Interstitial ordering on the fcc lattice, with a hard core, V₇, V₈ and V₉

The infinite fcc lattice consists of the integer points (x, y, z) with x + y + z even, with metric R² = x² + y² + z². Each site has an occupation n = 0 or 1, and H = Σ V nᵢnⱼ, counting each pair once, with couplings labelled by symmetry class. No two particles may form a pair of class 1, 2, 3, 4, 5 or 6. The particles model guest atoms in the octahedral holes of an fcc host, ignoring any lower symmetry of the host.

class | R² | example | pairs per site
1 | 2 | (0,0,0) to (1,1,0) | 6
2 | 4 | (0,0,0) to (2,0,0) | 3
3 | 6 | (0,0,0) to (2,1,1) | 12
4 | 8 | (0,0,0) to (2,2,0) | 6
5 | 10 | (0,0,0) to (3,1,0) | 12
6 | 12 | (0,0,0) to (2,2,2) | 4
7 | 14 | (0,0,0) to (3,2,1) | 24
8 | 16 | (0,0,0) to (4,0,0) | 3
9 | 18 | (0,0,0) to (4,1,1) | 12

Bound the least energy per site E₀ at each filling θ from 0 to close packing, for (V₇, V₈, V₉) = (8, 2, −1), (8, 6, 1) and (6, −6, 1).

With spatial averages θ = ⟨n⟩ and P = ⟨nᵢnⱼ⟩, the energy per site is E = 24V₇P₇ + 3V₈P₈ + 12V₉P₉. An inequality that holds in every state of a small cluster can be averaged over all the cluster's symmetry images. That makes it a linear constraint on these moments in any configuration, periodic or not. Below, a, b, c, … are the values on a cluster's sites, in order, and brackets give the classes of their pairs. Coexisting domains of two structures attain the chord between their points (θ, E). Kanamori's method proves a chord to be E₀ by writing E minus the chord as a sum of nonnegative terms.

For (8, 2, −1), E = 192P₇ + 6P₈ − 12P₉. A search of periodic cells suggests these structures, with moments (θ, P₇, P₈, P₉):
I: the empty lattice; (0, 0, 0, 0); E = 0
II: particles only at (0,0,0), with periods (4,1,1), (1,4,1), (1,1,4) (27-site cell); (1/27, 0, 0, 1/108); E = −1/9
III: particles only where 4x + 5y + 2z ≡ 0 mod 20 (20-site cell); (1/20, 1/120, 1/60, 0); E = 17/10

On the 6-site cluster a (0,0,0), b (2,0,0), c (1,1,0), d (0,2,0), e (2,2,0), f (1,1,4) [ab, ac, ad, ae, bc, bd, be, cd, ce, de excluded; cf in class 8; af, bf, df, ef in 9], L₁ = ⟨f(1−a)(1−b)(1−c)(1−d)(1−e)⟩ = θ − P₈ − 4P₉ ≥ 0.
Chord I–II is exact, as E + 3θ = 3L₁ + 192P₇ + 9P₈ ≥ 0.
On the 25-site cluster a (1,0,−1), b (0,1,−1), c (2,1,−1), d (1,2,−1), e (1,−1,0), f (0,0,0), g (2,0,0), k (−1,1,0), l (1,1,0), m (3,1,0), o (0,2,0), p (2,2,0), r (0,−1,1), s (2,−1,1), t (−1,0,1), u (1,0,1), v (3,0,1), w (0,1,1), β (2,1,1), γ (1,2,1), ζ (0,0,2), η (2,0,2), κ (1,1,2), ξ (0,2,2), π (2,2,2), add these lines, whose means follow the arrows:
  −(a + b + c + d + e + f + g + k + l + m + o + p + r + s + t + u + v + w + β + γ + ζ + η + κ + ξ + π) → −25θ
  aξ + aπ + bv + bη + bπ + ct + cζ + cξ + dr + ds + dζ + dη + eξ + eπ + ks + kη + kπ + mr + mζ + mξ + os + ov + pr + pt + rπ + sξ + tπ + vξ → 28P₇
  km + tv → 2P₈
  kv + mt → 2P₉
Over 58 allowed states the least sum is −1, so L₂ = 1 − 25θ + 28P₇ + 2P₈ + 2P₉ ≥ 0.
Chord II–III is not proved: E − ((978/7)θ − 1998/343) = (2028/343)L₁ + (1998/343)L₂ + (1416/49)P₇ + (90/343)P₈ ≥ 0 falls 185/343 short, at moments (2/49, 0, 0, 1/98) for which no structure was found.
On a (2,0,0), b (0,2,0), c (4,2,0), d (2,4,0), e (1,0,1), f (3,0,1), g (0,1,1), k (0,3,1), l (1,1,2), m (3,1,2), o (1,3,2), add:
  c + d → 2θ
  −(ce + cl + co + dg + dl + dm) → −6P₇
  −(ad + bc) → −2P₈
  −(cg + ck + de + df) → −4P₉
Over 31 allowed states the least sum is 0, so L₃ = θ − 3P₇ − P₈ − 2P₉ ≥ 0.
On a (2,−1,−1), b (1,0,−1), c (0,1,−1), d (−1,2,−1), e (1,−1,0), f (2,0,0), g (−1,1,0), k (0,2,0), l (0,−1,1), m (−1,0,1), o (2,1,1), p (1,2,1), r (−1,−1,2), s (0,0,2), t (1,1,2), u (2,2,2), add:
  a + d + r + u → 4θ
  −(ag + ak + am + ap + as + at + br + bu + cr + cu + de + df + dl + do + ds + dt + eu + fr + gu + kr + lu + mu + or + pr) → −24P₇
Over 64 allowed states the least sum is 0, so L₄ = θ − 6P₇ ≥ 0.
Also 3/58 − θ = (3/58)L₂ + (3/29)L₃ + (11/58)L₄ + (3/29)P₉, so close packing lies between 1/20 and 3/58.

A linear program at fixed θ also bounds E₀, starting from the range that the one-site moment leaves each term alone (Fréchet's inequalities). The table gives its bound at the θ of II and III as larger clusters are admitted, and the worst gap there, relative to |E| = 17/10 of III.

θ | 1/27 | 1/20 | gap
each term alone (Fréchet) | −4/9 | −3/5 | 135%
plus L on ≤ 6 sites | −1/9 | −3/20 | 109%
plus L on ≤ 11 sites | −1/9 | −3/20 | 109%
plus L on ≤ 16 sites | −1/9 | −3/20 | 109%
plus L on ≤ 25 sites | −1/9 | 132/95 | 18%

For (8, 6, 1), E = 192P₇ + 18P₈ + 12P₉. The candidates are:
I: θ = 0, E = 0
IV: particles only at (0,0,0), with periods (3,3,0), (3,0,3), (0,3,3) (27-site cell); (1/27, 0, 0, 0); E = 0
III: θ = 1/20, E = 19/10

Chord I–IV is exact, as E = 192P₇ + 18P₈ + 12P₉ ≥ 0.
Chord IV–III is not proved: E − ((1026/7)θ − 1026/175) = (1026/175)L₂ + (696/25)P₇ + (1098/175)P₈ + (48/175)P₉ ≥ 0 falls 76/175 short, at moments (1/25, 0, 0, 0) for which no structure was found.
At θ = 1/20 the linear program's bound, with Fréchet's inequalities always kept, drops from 237/140 to 423/250 without L₁ and 0 without L₂. No other single L matters there.

For (6, −6, 1), E = 144P₇ − 18P₈ + 12P₉. The candidates are:
I: θ = 0, E = 0
V: particles only at (0,0,0), with periods (4,0,0), (0,4,0), (0,0,4) (32-site cell); (1/32, 0, 1/32, 0); E = −9/16
III: θ = 1/20, E = 9/10

Chord I–V is exact, as E + 18θ = 18L₁ + 144P₇ + 84P₉ ≥ 0.
Chord V–III is not proved: E − (78θ − 96/23) = (606/23)L₁ + (96/23)L₂ + (624/23)P₇ + (2508/23)P₉ ≥ 0 falls 27/23 short, at moments (1/23, 0, 1/23, 0) for which no structure was found.
At θ = 1/20 the linear program's bound drops from 9/20 to −9/10 without L₂ and −9/70 without L₃. No other single L matters there.

The searches whose results were kept took 3 s, with candidate clusters and inequalities already listed.